20 strictly correlated electrons in a three-dimensional harmonic dot

In continuous three-dimensional space, 20 electrons have the angle-averaged density ρ of oscillator orbitals of unit length, with four internal states. By radial nodes and angular momentum, the occupations are 4 in (0, 0), 12 in (0, 1) and 4 in (0, 2). Pairs at distance d repel with w = exp(−d/2)/d. V is the least mean repulsion of any plan, a joint distribution of the 20 positions with density ρ.

Bounds on V are rounded outwards (lower ones down, upper ones up), and percentages come from the printed numbers unless stated otherwise.

A first bound uses only ∫r²ρ = 4·1.5 + 12·2.5 + 4·3.5 = 50. As Σ_{i<j} d² = 20Σ|r_i|² − |Σr_i|², the mean d² of the 190 pairs is at most (2/19)·50 ≈ 5.26, and since w is falling and convex in d², V is at least 190 times w at that d²: V ≥ 26.3.

Upper bounds. The mean number N(r) within r is 1, 2, … at r = 0.657, 0.818, 0.934, 1.03, 1.11, 1.19, 1.26, 1.33, 1.40, 1.47, 1.53, 1.60, 1.68, 1.75, 1.84, 1.93, 2.05, 2.19, 2.40. Cut ρ into 2000 thin shells of equal weight, deal them into 100 equally likely configurations, optimize each one's angles and rotate it at random. Placing electrons at N(r) = t, 1 + t, 2 + t, … for 0 < t < 1 gives V ≤ 40.275, the zigzag t, 2 − t, 2 + t, 4 − t, 4 + t, … gives 40.227, and annealing the deal gives 40.205 (29 s).

Lower bounds. Suppose w ≥ g = u(r) + u(r′) + Σ_{l≤L} K_l(r, r′) P_l(cos θ) at all radii and mutual angles θ, where each kernel K_l is positive semidefinite. Summed over all pairs and self-pairs, its term is a sum of squared multipole moments, which average at least those of ρ (zero for l > 0). So V ≥ 19∫ρu + ½∬ρρK₀ − ½Σ∫ρK_l(r, r). A semidefinite program finds g in 20 radial splines, and interval arithmetic checks it everywhere, lowering it slightly where needed. Gaps to the best plan are relative to its repulsion:
L | unknowns | V ≥ | gap | time | g at r = r′ = 1.5
0 | 210 | 18.056 | 55% | 4 s | 0.074
1 | 420 | 32.888 | 18% | 11 s | 0.162 + 0.146 cos θ
2 | 630 | 37.162 | 7.6% | 12 s | 0.199 + 0.206 cos θ + 0.082 P₂
3 | 840 | 39.371 | 2.1% | 13 s | 0.227 + 0.263 cos θ + 0.148 P₂ + 0.060 P₃
4 | 1050 | 39.966 | 0.59% | 11 s | 0.241 + 0.291 cos θ + 0.186 P₂ + 0.092 P₃ + 0.029 P₄
6 | 1470 | 40.117 | 0.22% | 21 s | 0.250 + 0.310 cos θ + 0.213 P₂ + 0.117 P₃ + 0.050 P₄ + 0.014 P₅
8 | 1890 | 40.119 | 0.21% | 36 s | 0.250 + 0.310 cos θ + 0.213 P₂ + 0.117 P₃ + 0.050 P₄ + 0.013 P₅
Terms of g under 0.0005 in size are left out.

So 40.119 ≤ V ≤ 40.205. What follows is uncertified. In the best plan, multipole fluctuations account for 2% of the unrounded gap (l = 1), 4% (l = 2), 6% (l = 3), 9% (l = 4) and 2% (l = 5). The rest is any other l, w − g on the plan's pairs, and discretization.

The bound's derivative approximates the Kantorovich potential v = δV/δρ; a trap −v would balance the repulsion. The last three columns are averages over the best plan, for an electron at r and for the count within r:
r | N(r) | ρ | v − v(2.8) | outward force | distance to nearest neighbour | count's variance
0.39 | 0.19 | 0.81 | 5.42 | 1.2 | 1.1 | 0.2
0.56 | 0.60 | 0.87 | 5.18 | 1.6 | 1.2 | 0.2
0.9 | 2.68 | 0.89 | 4.47 | 2.5 | 1.1 | 0.5
1.1 | 4.85 | 0.82 | 3.93 | 2.9 | 1.1 | 0.3
1.3 | 7.56 | 0.68 | 3.35 | 3.0 | 1.2 | 0.7
1.4 | 9.03 | 0.60 | 3.04 | 3.0 | 1.2 | 0.3
1.5 | 10.51 | 0.52 | 2.75 | 3.0 | 1.2 | 0.3
1.7 | 13.31 | 0.36 | 2.17 | 2.8 | 1.3 | 0.9
1.9 | 15.66 | 0.23 | 1.65 | 2.5 | 1.3 | 0.8
2.1 | 17.41 | 0.13 | 1.18 | 2.2 | 1.4 | 0.8
2.5 | 19.29 | 0.033 | 0.430 | 1.6 | 1.7 | 0.2
2.8 | 19.79 | 0.0094 | 0 | 1.2 | 1.9 | 0.2

How closely the rounded series for g follow w at r = r′ = 1.5 (rounded and not yet lowered, they can slightly exceed it):
θ | w | L = 1 | L = 2 | L = 4 | L = 8
15° | 2.100 | 0.303 | 0.472 | 0.783 | 0.876
30° | 0.874 | 0.288 | 0.429 | 0.640 | 0.688
45° | 0.491 | 0.265 | 0.365 | 0.465 | 0.477
60° | 0.315 | 0.235 | 0.292 | 0.315 | 0.314
75° | 0.220 | 0.200 | 0.220 | 0.214 | 0.216
90° | 0.163 | 0.162 | 0.158 | 0.159 | 0.162
105° | 0.128 | 0.124 | 0.113 | 0.127 | 0.128
120° | 0.105 | 0.089 | 0.086 | 0.104 | 0.104
150° | 0.081 | 0.036 | 0.072 | 0.076 | 0.081
180° | 0.074 | 0.016 | 0.075 | 0.073 | 0.073

Each program's dual is a relaxed pair distribution. In any plan 20 + 2⟨Σ_{i<j} P_l(cos θ)⟩ is a mean square, but these distributions need to keep it nonnegative only for l ≤ L:
l | L = 1 | L = 2 | L = 4 | L = 8 | plan
1 | 0.4 | 0.02 | 0.1 | 0.1 | 0.1
2 | −166 | 1.6 | 0.1 | 0.2 | 0.2
3 | 48 | −166 | 4 | 2.8 | 4
4 | 154 | 151 | 2.9 | 6 | 2.4
5 | −14 | 13 | −58 | 1.7 | 1.1
6 | −84 | 123 | 123 | 14 | 17